Searching for the best lower bound from a fixed number of operators: two C–C π bonds and one lone pair of acetylene beside hydrogen cyanide, 3.50 Å apart

Acetylene beside hydrogen cyanide, stacked in parallel 3.50 Å apart (atoms 1 to 4 are the first one's). It lies in the xy plane. Bond lengths in Å: C1–C2 1.19. We keep 6 electrons in 5 localized RHF/6-31G orbitals, and freeze the other 22. Filled in the mean field: 1 = sp(N), 2 = πz(C1–C2), 3 = πy(C1–C2). Empty: 4 = πz*(C1–C2), 5 = πy*(C1–C2).

Let a_p and b_p remove an up and a down electron from orbital p, and E_pq = a_p†a_q + b_p†b_q. Then H = Σ h_pq E_pq + ½ Σ (pq|rs) (E_pq E_rs − δ_qr E_ps) is defined by these rounded integrals, with h_pq = h_qp and (pq|rs) = (qp|rs) = (rs|pq). Any others are set to zero. That can drop small repulsion integrals, apart from their mean field, which we add to h. With that and the rounding, this H is only a model of the active space. Energies are in millihartree.
h11 = −1967, h22 = −2020, h33 = −2032, h44 = −1687, h55 = −1695, h13 = 2, h15 = −6, h24 = 13, h35 = 14
(11|11) = 769, (11|22) = 142, (11|33) = 148, (11|44) = 142, (11|55) = 146, (22|22) = 476, (22|33) = 437, (22|44) = 484, (22|55) = 449, (33|33) = 476, (33|44) = 449, (33|55) = 485, (44|44) = 516, (44|55) = 475, (55|55) = 516
(23|23) = 19, (24|24) = 140, (25|25) = 14, (34|34) = 14, (35|35) = 140, (45|45) = 20
(11|15) = 6, (11|24) = −7, (11|35) = −8, (22|13) = −2, (33|13) = −2, (33|35) = 2, (44|13) = −2, (55|13) = −3, (55|24) = −2, (55|35) = −2
(23|45) = 18, (24|35) = 112, (25|34) = 14

E₀ is the lowest energy of this finite-basis H for 6 electrons with total spin 0. ⟨H⟩ is linear in the moments γ_pq = ⟨E_pq⟩ and Γ(pq|rs) = ⟨E_pq E_rs⟩ − δ_qr γ_ps, the spin-free one- and two-electron reduced density matrices (RDMs). As H is real, we can take the state to be real, with γ_pq = γ_qp and Γ(pq|rs) = Γ(rs|pq) = Γ(qp|sr). Minimizing ⟨H⟩ over all values of the moments that meet a chosen set of necessary conditions is a semidefinite program, and gives a lower bound (the variational 2-RDM method, or bootstrap).

Our operators are the excitations E_pq, the triplet excitations M_pq = √6 b_p†a_q, the singlet pairs S_pq = b_q a_p + b_p a_q, the triplet pairs T_pq = √6 a_q a_p, the hole pairs S† and T†, and c_p = √2 a_p and c†. The square roots only clear fractions. Averaging a state over all directions of its spin leaves γ and Γ unchanged, so we always do so, for trial states too. Then γ and Γ determine the averages of our operators' products. Normal ordering gives
⟨E_pq†E_rs⟩ = δ_pr γ_qs + Γ(qp|rs)
⟨M_pq†M_rs⟩ = 3δ_pr γ_qs − Γ(qp|rs) − 2Γ(qs|rp)
⟨S_pq†S_rs⟩ = Γ(pr|qs) + Γ(ps|qr)
For holes, add 2δ_pq w_rs + 2δ_rs w_pq − δ_ps w_rq − δ_rq w_ps to each Γ(pq|rs), where w = δ − γ.

The N-representability conditions that we impose are:
- Sum rules, two for the number of electrons and one for the total spin: Σ γ_pp = 6, Σ_r Γ(pq|rr) = 5γ_pq and Σ_r Γ(pr|rq) = −γ_pq.
- Box bounds: 0 ≤ γ_pp ≤ 2, 0 ≤ Γ(pp|qq) ≤ 4, and any other γ is within ±1 and Γ within ±2.
- ⟨A†A⟩ ≥ 0 for each single operator A above.
- The square O†O has ⟨O†O⟩ ≥ 0 for every real combination O of the operators in a chosen basis, so that their moment matrix ⟨A†B⟩ is positive semidefinite. It has a block for each type of operator, and the constant 1 counts as type E. Complete blocks give the P (S, T), Q (S†, T†) and G (E, M) conditions.

This H is small enough to diagonalize, so we do that first. To make a trial state, we take the main kets of the exact lowest state, and optimize and round their amplitudes. This trial state, which we don't normalize, gives an upper bound. In its kets, pq creates the singlet pair a_p†b_q† + a_q†b_p†, and pp creates a_p†b_p†.
ψ = 100|11 22 33⟩ − 14|11 22 55⟩ − 14|11 33 44⟩ − 6|11 24 35⟩ + 4|11 44 55⟩ + 3|11 23 45⟩ − 2|11 22 44⟩ − 2|11 33 55⟩
Its energy is U ≈ −7518.887, and its correlation energy, counted from its first ket, is 72. The orbitals hold 2.00, 1.94, 1.94, 0.06 and 0.06 electrons. By the gap we mean U minus the lower bound, and by a gain or loss a rise or fall of the lower bound. We also solve with complete blocks beforehand, and use that bound and E₀ to judge our progress and decide when to stop.

We start with the operators that act on a single orbital:
Complete blocks: c, c†
Block E: 1, E11, E22, E33, E44, E55
Block M: M11, M22, M33, M44, M55
Block S: S11, S22, S33, S44, S55
Block S†: S11†, S22†, S33†, S44†, S55†
The bound is then −8798.

We may add 11 operators, and want the smallest gap. We first choose them greedily. At each step we look for single operators or small groups that would rule out the current minimizer, and shortlist them, mainly by cheap estimates that use ψ. We try each candidate by solving again, and keep the one that raises the bound most per operator. Those that we show or work through are picked afterwards: the winner, and a sample that favours large gains and violations. Choices are made before rounding, and ties or very near ties are broken arbitrarily. Gains, losses and computed bounds follow from the rounded gaps, so a very small gain or loss shows as zero. Moments, matrix entries, weights and other diagnostics are each rounded from unrounded values, so they can disagree in the last digits, or show as zero when small. Numbers are computed in floating point unless they are called proved. Proved bounds are rounded outwards, and the windows between them come from the printed numbers, as do percentages. By the minimizer we mean the optimal moments, taken near their analytic centre if they aren't unique.

The dual solution is a certificate: it writes ⟨H⟩ as the bound plus nonnegative terms, such as weighted squares. A term's slack is its value in ψ, so the slacks add up to the gap and show where the bound, or ψ, falls short. In a tight certificate, an operator's square can therefore have a large weight only if the operator nearly annihilates ψ. A certificate's split into squares isn't unique, so squares that we quote in different places can come from different splits.

Step 1. The gap is 1279. We try 30 candidates, and show 13.
Slack in each block or other part of the certificate, leaving out any that rounds to zero: box bounds 1239, single operators 9, M 19, S† 7, c 3, c† 2.
(a) The minimizer has Γ(11|13) = −2 (0.00 in ψ; coefficient 0 in ⟨H⟩), γ11 = 2.00, γ13 = 0.00, γ33 = 1.91, Γ(11|11) = 2.00, Γ(11|33) = 3.82 and Γ(13|31) = −1.91. For O = M11 − M13,
⟨O†O⟩ = [3γ11 − 3Γ(11|11)] + [3γ33 − 2Γ(11|33) − Γ(13|31)] − 2[3γ13 − 3Γ(11|13)] = 0.00 + 0.00 − 12.00 = −12.00, against 0 in ψ.
Adding M13 would constrain Γ(11|13) and Γ(13|55), whose box-bound terms have slack 8 + 4 = 12. It gains 8. The new minimizer satisfies this square mainly by moving Γ(11|13) from −2 to 0.00.
(b) The minimizer has Γ(24|53) = −2 (0.08 in ψ; coefficient 224 in ⟨H⟩, counting every term with this moment), Γ(23|54) = −2 (−0.06 in ψ; coefficient 36 in ⟨H⟩), γ22 = 1.91, γ44 = 0.09, Γ(22|33) = 3.65, Γ(23|32) = −1.82, Γ(44|55) = 0 and Γ(45|54) = 0. For O = M32 − M54,
⟨O†O⟩ = [3γ22 − 2Γ(22|33) − Γ(23|32)] + [3γ44 − 2Γ(44|55) − Γ(45|54)] + 2[Γ(23|54) + 2Γ(24|53)] = 0.25 + 0.27 − 12.00 = −11.48, against 0.5 in ψ.
Adding M32 and M54 would constrain Γ(24|53) and Γ(23|54), whose box-bound terms have slack 466 + 70 = 536. They gain 316, though neither helps alone.
(c) The minimizer has Γ(24|44) = −2 (0.00 in ψ; coefficient 0 in ⟨H⟩), Γ(22|44) = 0.18, Γ(24|42) = −0.09 and Γ(44|44) = 0.09. For O = M24 − M44,
⟨O†O⟩ = [3γ44 − 2Γ(22|44) − Γ(24|42)] + [3γ44 − 3Γ(44|44)] + 6Γ(24|44) = 0.00 + 0.00 − 12.00 = −12.00, against 0.2 in ψ.
Adding M24 would constrain Γ(11|24), Γ(22|24), Γ(24|33) and Γ(24|44), whose box-bound terms have slack 20 + 8 + 8 + 8 = 44. It gains 14. The new minimizer satisfies this square mainly by moving Γ(24|44) from −2 to 0.
Gains from other candidates: E13 → 12; E24 → 46; E24, E35 and E53 → 896; E42 → 43; E53 → 53; M23 and M45 → 316; M35 → 13; S24 → 15; S35 → 14; S15† → 24.
We keep E24, E35 and E53.

Step 2. The gap is 383. We try 28 candidates, and show 13.
Terms with most slack, taking at most one from each block: 36(2 + Γ(23|45)) has 72; 36(2 + Γ(23|54)) has 70; 28(2 + Γ(25|34)) has 58.
(a) The minimizer has Γ(24|35) = −0.82 (−0.29 in ψ; coefficient 224 in ⟨H⟩), γ22 = 1.66, γ55 = 0.01, Γ(24|42) = 0 and Γ(35|53) = 0.00. For O = E35 + 0.4 E42,
⟨O†O⟩ = [γ55 + Γ(35|53)] + 0.16[γ22 + Γ(24|42)] + 0.8Γ(24|35) = 0.01 + 0.27 − 0.66 = −0.38, against 0.16 in ψ.
Adding E42 gains 87.
(b) The minimizer has Γ(11|13) = −2 (0.00 in ψ; coefficient 0 in ⟨H⟩). For A = M11 and B = M13,
⟨A†A⟩ = 3γ11 − 3Γ(11|11) = 0.00
⟨A†B⟩ = 3γ13 − 3Γ(11|13) = 6.00, ⟨B†B⟩ = 3γ33 − 2Γ(11|33) − Γ(13|31) = 0.00
So O = A − B has ⟨O†O⟩ = −12, against 0 in ψ.
Adding M13 would constrain Γ(11|13) and Γ(13|55), whose box-bound terms have slack 8 + 4 = 12. It gains 8.
Gains from other candidates: E23, E32 and E45 → 142; E31 → 12; E32 and E54 → 70; E51 → 24; M13, M15 and M31 → 32; M15 → 24; M25 and M34 → 108; M31 → 8; M51 → 24; S24 and S35 → 112; S15† → 24.
We keep E42, which moves an electron from πz(C1–C2) to πz*(C1–C2). To see why E35 and E42 go together, note that E35|11 24 35⟩ = 2 E42|11 22 33⟩ and E35|11 23 45⟩ = −E42|11 22 33⟩. In ψ, |11 24 35⟩, |11 23 45⟩ and |11 22 33⟩ have amplitudes −6, 3 and 100, so they cancel in E35 + 0.15 E42. Its square averages to 0.038 in ψ, against 0.082 for E35 alone. The new certificate has E42 in the square of E35 + 0.88 E24 + 0.28 E42 + 0.28 E53 + …, with weight 198, and its cross terms with E42 supply 112 of the coefficient 224 of Γ(24|35) in ⟨H⟩.

In tables, O combines the new operators, and perhaps some already in the basis, so that its square has a negative average at the minimizer.

Step 3. The gap is 295.8. We try 25 candidates, and show 10.
The off-diagonal moments that lower the minimizer's energy most, relative to ψ, are Γ(23|45) = −2 (−0.01 in ψ; coefficient 36 in ⟨H⟩), Γ(23|54) = −2 (−0.06 in ψ; coefficient 36 in ⟨H⟩), Γ(25|34) = −2 (0.06 in ψ; coefficient 28 in ⟨H⟩) and Γ(25|43) = −2 (0.00 in ψ; coefficient 28 in ⟨H⟩).
The minimizer has Γ(11|15) = −2 (0.00 in ψ; coefficient 12 in ⟨H⟩), γ11 = 2.00, γ15 = 0.02, γ55 = 0.07, Γ(11|11) = 2.00, Γ(11|55) = 0.13 and Γ(15|51) = −0.07. For O = M11 − M15,
⟨O†O⟩ = [3γ11 − 3Γ(11|11)] + [3γ55 − 2Γ(11|55) − Γ(15|51)] − 2[3γ15 − 3Γ(11|15)] = 0.00 + 0.02 − 12.12 = −12.10, against 0 in ψ.
Adding M15 would constrain Γ(11|15), whose box-bound term has slack 24. It gains 24.1.
Other candidates:
add | O | ⟨O†O⟩ | in ψ | gain
E15 | E15 + 0.7 E11 − 0.6 E22 | −3.2 | 0.09 | 24.1
E23, E45, E54 | E23 + 0.7 E45 + 0.7 E54 | −5.5 | 0.04 | 139.9
M13 | M11 − M13 | −12 | 0 | 8.0
M23, M54 | M23 − M54 | −12 | 0.2 | 81.0
M31 | M11 − M31 | −12 | 0.2 | 8.0
M51 | M11 − 0.6 M51 | −5.1 | 2.1 | 23.7
S24, S35 | S24 + S35 | −7.9 | 0.06 | 110.4
S13† | S11† + S13† | −8.0 | 0 | 8.0
S15† | S11† + S15† | −8.1 | 0 | 24.1
We keep S24 and S35. Since S24 takes an electron from the nearly empty πz*(C1–C2), it nearly annihilates ψ, and its square averages to only 0.043 there. The new certificate has S24 in the square of S24 + S35 − 0.04 S44 + …, with weight 14, and its cross terms with S24 supply all of the coefficient 28 of Γ(25|43) in ⟨H⟩.

Step 4. The gap is 185.4. We try 23 candidates, and show 11.
Slack by part: box bounds 179, single operators 1, E 3, M 1, S 1.
Terms with most slack: 36(2 + Γ(23|54)) has 70; 28(2 + Γ(25|34)) has 58.
(a) The minimizer has Γ(11|13) = −2 (0.00 in ψ; coefficient 0 in ⟨H⟩), γ11 = 2.00, γ13 = 0.00, γ33 = 1.93, Γ(11|11) = 2.00, Γ(11|33) = 3.86 and Γ(13|31) = −1.93. For O = M11 − M13,
⟨O†O⟩ = [3γ11 − 3Γ(11|11)] + [3γ33 − 2Γ(11|33) − Γ(13|31)] − 2[3γ13 − 3Γ(11|13)] = 0.00 + 0.00 − 12.00 = −12.00, against 0 in ψ.
Adding M13 would constrain Γ(11|13) and Γ(13|55), whose box-bound terms have slack 8 + 4 = 12. It gains 8.0.
(b) The minimizer has Γ(23|54) = −2 (−0.06 in ψ; coefficient 36 in ⟨H⟩), γ55 = 0.07, Γ(23|32) = −1.86 and Γ(45|54) = 0. For O = E23 + E45,
⟨O†O⟩ = [γ33 + Γ(23|32)] + [γ55 + Γ(45|54)] + 2Γ(23|54) = 0.07 + 0.07 − 4.00 = −3.86, against less than 0.01 in ψ.
Adding E23 and E45 would constrain Γ(23|54), whose box-bound term has slack 70. They gain 69.4, though neither helps alone.
Gains from other candidates: E15 → 24.1; E23, E45 and E54 → 85.2; E51 → 23.7; M13, M15 and M31 → 32.1; M15 → 24.1; M31 → 8.0; S15† → 24.1; T25 and T34 → 67.7; T25† and T34† → 67.7.
We keep E23 and E45. Since E23 puts an electron into the nearly full πz(C1–C2), it nearly annihilates ψ, and its square averages to only 0.064 there. The new certificate has E23 in the square of E23 + E45, with weight 18, and its cross terms with E23 supply all of the coefficient 36 of Γ(23|54) in ⟨H⟩.

Step 5. The gap is 116.0. We try 30 candidates, and show 9.
Slack by part: box bounds 110, single operators 1, E 3, M 1, S 1.
Terms with most slack: 28(2 + Γ(25|34)) has 58; 12(2 + Γ(11|15)) has 24; 8.0(2 + Γ(23|45)) has 16.
(a) The minimizer has Γ(11|13) = −2 (0.00 in ψ; coefficient 0 in ⟨H⟩). For A = S11† and B = S13†,
⟨A†A⟩ = 4 − 4γ11 + 2Γ(11|11) = 0
⟨A†B⟩ = −2γ13 + 2Γ(11|13) = −4.00, ⟨B†B⟩ = 2 − γ11 − γ33 + Γ(11|33) + Γ(13|31) = 0
So O = A + B has ⟨O†O⟩ = −8.0, against 0 in ψ.
Adding S13† would constrain Γ(11|13), whose box-bound term has slack 8. It gains 8.0.
(b) The minimizer has Γ(11|13) = −2 (0.00 in ψ; coefficient 0 in ⟨H⟩), γ11 = 2.00, Γ(11|11) = 2.00, Γ(11|33) = 3.85 and Γ(13|31) = −1.93. For O = M11 − M31,
⟨O†O⟩ = [3γ11 − 3Γ(11|11)] + [3γ11 − 2Γ(11|33) − Γ(13|31)] + 6Γ(11|13) = 0.00 + 0.23 − 12.00 = −11.77, against 0.2 in ψ.
Adding M31 would constrain Γ(11|13) and Γ(13|55), whose box-bound terms have slack 8 + 4 = 12. It gains 8.0.
(c) The minimizer has Γ(11|15) = −2 (0.00 in ψ; coefficient 12 in ⟨H⟩). For A = M11 and B = M15,
⟨A†A⟩ = 3γ11 − 3Γ(11|11) = 0.00
⟨A†B⟩ = 3γ15 − 3Γ(11|15) = 6.05, ⟨B†B⟩ = 3γ55 − 2Γ(11|55) − Γ(15|51) = 0
So O = A − B has ⟨O†O⟩ = −12, against 0 in ψ.
Adding M15 would constrain Γ(11|15), whose box-bound term has slack 24. It gains 24.1.
Gains from other candidates: E13 → 12.0; E54 → 15.8; M13 → 8.0; M51 → 23.8; S15† → 24.1; T23 and T45 → 16.7.
We keep M15, which moves an electron from πy*(C1–C2) to sp(N) and flips its spin.

Step 6. The gap is 91.9. We try 26 candidates, and show 7.
Off the diagonal, the energy is lowered most by Γ(23|45) = −2 (−0.01 in ψ; coefficient 36 in ⟨H⟩), Γ(25|34) = −2 (0.06 in ψ; coefficient 28 in ⟨H⟩), Γ(24|35) = −0.38 (−0.29 in ψ; coefficient 224 in ⟨H⟩) and Γ(13|55) = 2 (0.00 in ψ; coefficient −6 in ⟨H⟩).
The minimizer has Γ(23|45) = −2 (−0.01 in ψ; coefficient 36 in ⟨H⟩), γ33 = 1.93, γ44 = 0.07, Γ(23|32) = −1.85 and Γ(45|54) = 0. For O = E23 + E54,
⟨O†O⟩ = [γ33 + Γ(23|32)] + [γ44 + Γ(45|54)] + 2Γ(23|45) = 0.08 + 0.07 − 4.00 = −3.85, against 0.11 in ψ.
Adding E54 would constrain Γ(23|45), whose box-bound term has slack 16. It gains 15.8.
Other candidates:
add | O | ⟨O†O⟩ | in ψ | gain
E13 | E13 − E55 | −3.9 | 0.10 | 12.0
E32 | E32 + E45 | −3.9 | 0.11 | 15.8
M31 | M11 − M31 | −12 | 0.2 | 8.0
M34, M52 | M34 − 0.4 M52 | −1.3 | 0.54 | 46.0
S13† | S11† + S13† | −8.0 | 0 | 8.0
T23, T45 | T45 − 0.3 T23 | −0.47 | 0.75 | 16.7
We keep M34 and M52. Note that M34|11 24 35⟩ = −M52|11 22 33⟩ and M34|11 23 45⟩ = M52|11 22 33⟩. In ψ, |11 24 35⟩, |11 23 45⟩ and |11 22 33⟩ have amplitudes −6, 3 and 100, so they cancel in M34 − 0.09 M52. Its square averages to 0.0080 in ψ, against 0.057 for M34 alone. The new certificate has M52 in the square of M34 − 0.2 M52, with weight 68, and its cross terms with M52 supply all of the coefficient 28 of Γ(25|34) in ⟨H⟩.

With 11 operators added, the bound is −7564.8 and the gap is 45.9.

Later choices can make earlier ones redundant, so we next try swaps. We take out each of the added operators in turn, try up to 20 likely others in its place, and list the best of them. For up to seven rounds we make the best swap, unless it gains very little. After the first round, a table may show only the best swap and a random sample of the others.

Swap 1. The gap is 45.9.
take out | gap without it | put in | gap then
E23 | 117.5 | E32 | 101.6
E24 | 436 | E32 | 420
E35 | 436 | E54 | 420
E42 | 95.8 | E32 | 79.9
E45 | 117.5 | E54 | 101.6
E53 | 95.9 | E54 | 79.9
M15 | 70.0 | S15† | 45.9
M34 | 91.9 | E54 | 76.1
M52 | 91.9 | M25 | 75.5
S24 | 157.3 | M25 | 50.9
S35 | 157.3 | M25 | 50.9
These swaps would gain very little, if anything, so we stop.

A greedy search favours the blocks that it has already opened. So for each block that lacks more than 5 operators at the start, we also try filling it first, and using the others only once it stops gaining. In both stages we undo any last steps that gain little per operator. These are the operators picked, with the gap after each:
Block E first: E24, E35 and E53 → 383; E42 → 295.8; E23, E45 and E54 → 155.9; E15 → 131.8; E13 → 119.8; E25 and E34 → 63.8.
Block M first: M32 and M54 → 963; M45 → 884; M13 and M15 → 825; M35 → 786; M24 → 686; M42 → 571; M25, M34 and M43 → 387.
Block S first: S15 → 1259; S24 → 1244; S35 → 1120; S25 and S34 → 976; S23 and S45 → 856; E24, E35 and E53 → 106.3; E42 → 39.8.
Block S† first: S24† and S35† → 1144; S25† and S34† → 1000; S15† → 976; S13† → 961; S23† and S45† → 848; E24, E35 and E53 → 96.2.
Block T first: we find no operator or small group in it that is worth adding.
Block T† first: we find no operator or small group in it that is worth adding.
We also try a beam search, with a tighter shortlist. It extends each basis by only its most promising candidates, and keeps the best four such bases of each size, counting those with equal gaps as one. It picks these, with the gap after each: E24, E35 and E53 → 383; E42 → 295.8; S24 and S35 → 185.4; T25† and T34† → 117.7; E34 and E52 → 66.7; M15 → 42.6.

We can also work downwards, by completing blocks and then repeatedly dropping the new operators that the certificate needs least, until few enough are left:
blocks completed | new operators | gap with them all | left after pruning | gap
E | 20 | 13.33 | E23, E24, E25, E34, E35, E42, E43, E45, E52, E53, E54 | 49.5
all | 80 | 2.405 | E23, E24, E25, E34, E35, E42, E45, E53, S23†, S45†, T35† | 114.4
We also try completing block M, but even that doesn't beat the greedy choice, so we don't prune it.

The best choice that we kept is E24, E35, E42, E53, S15, S23, S24, S25, S34, S35 and S45, with a gap of 39.8 against the greedy 45.9. It has 6 operators in common with the greedy choice.

Completing every block, which gives all of P, Q and G, would leave a gap of 2.405. Adding the T1 and T2 conditions as well, ⟨O†O + OO†⟩ ≥ 0 for every cubic O, would leave 0.744.

The sum-of-squares certificate for the conditions that we chose, rounded to rational numbers and verified in exact arithmetic, proves E₀ ≥ −7558.7. These are some of its main squares:
weight | operator | slack
225 | E35 + 0.35 E24 + 0.22 E42 + 0.21 E53 + … | 1.4
197 | E24 + 0.17 E53 + 0.15 E42 − 0.06 + … | 0.9
70 | S45 + 0.2 S23 | 0.9
52 | S55 + 0.16 S33 + 0.09 S44 + 0.04 S22 + … | 0.2
52 | S44 + 0.16 S22 + 0.03 S33 + … | 0.2
18 | S22† + 0.23 S33† + 0.17 S44† + 0.07 S55† | 0.1
Note that E24|11 24 35⟩ = 2 E53|11 22 33⟩ and E24|11 23 45⟩ = −E53|11 22 33⟩. In ψ, |11 24 35⟩, |11 23 45⟩ and |11 22 33⟩ have amplitudes −6, 3 and 100, so they cancel in E24 + 0.15 E53. Its square averages to 0.038 in ψ, against 0.082 for E24 alone.

With the trial state, we have proved −7558.7 ≤ E₀ ≤ −7518.8, a window of 39.9, or 55% of ψ's correlation energy. Our earlier diagonalization gave E₀ ≈ −7518.9, so the lower bound is off by 39.8 and the upper by 0.1.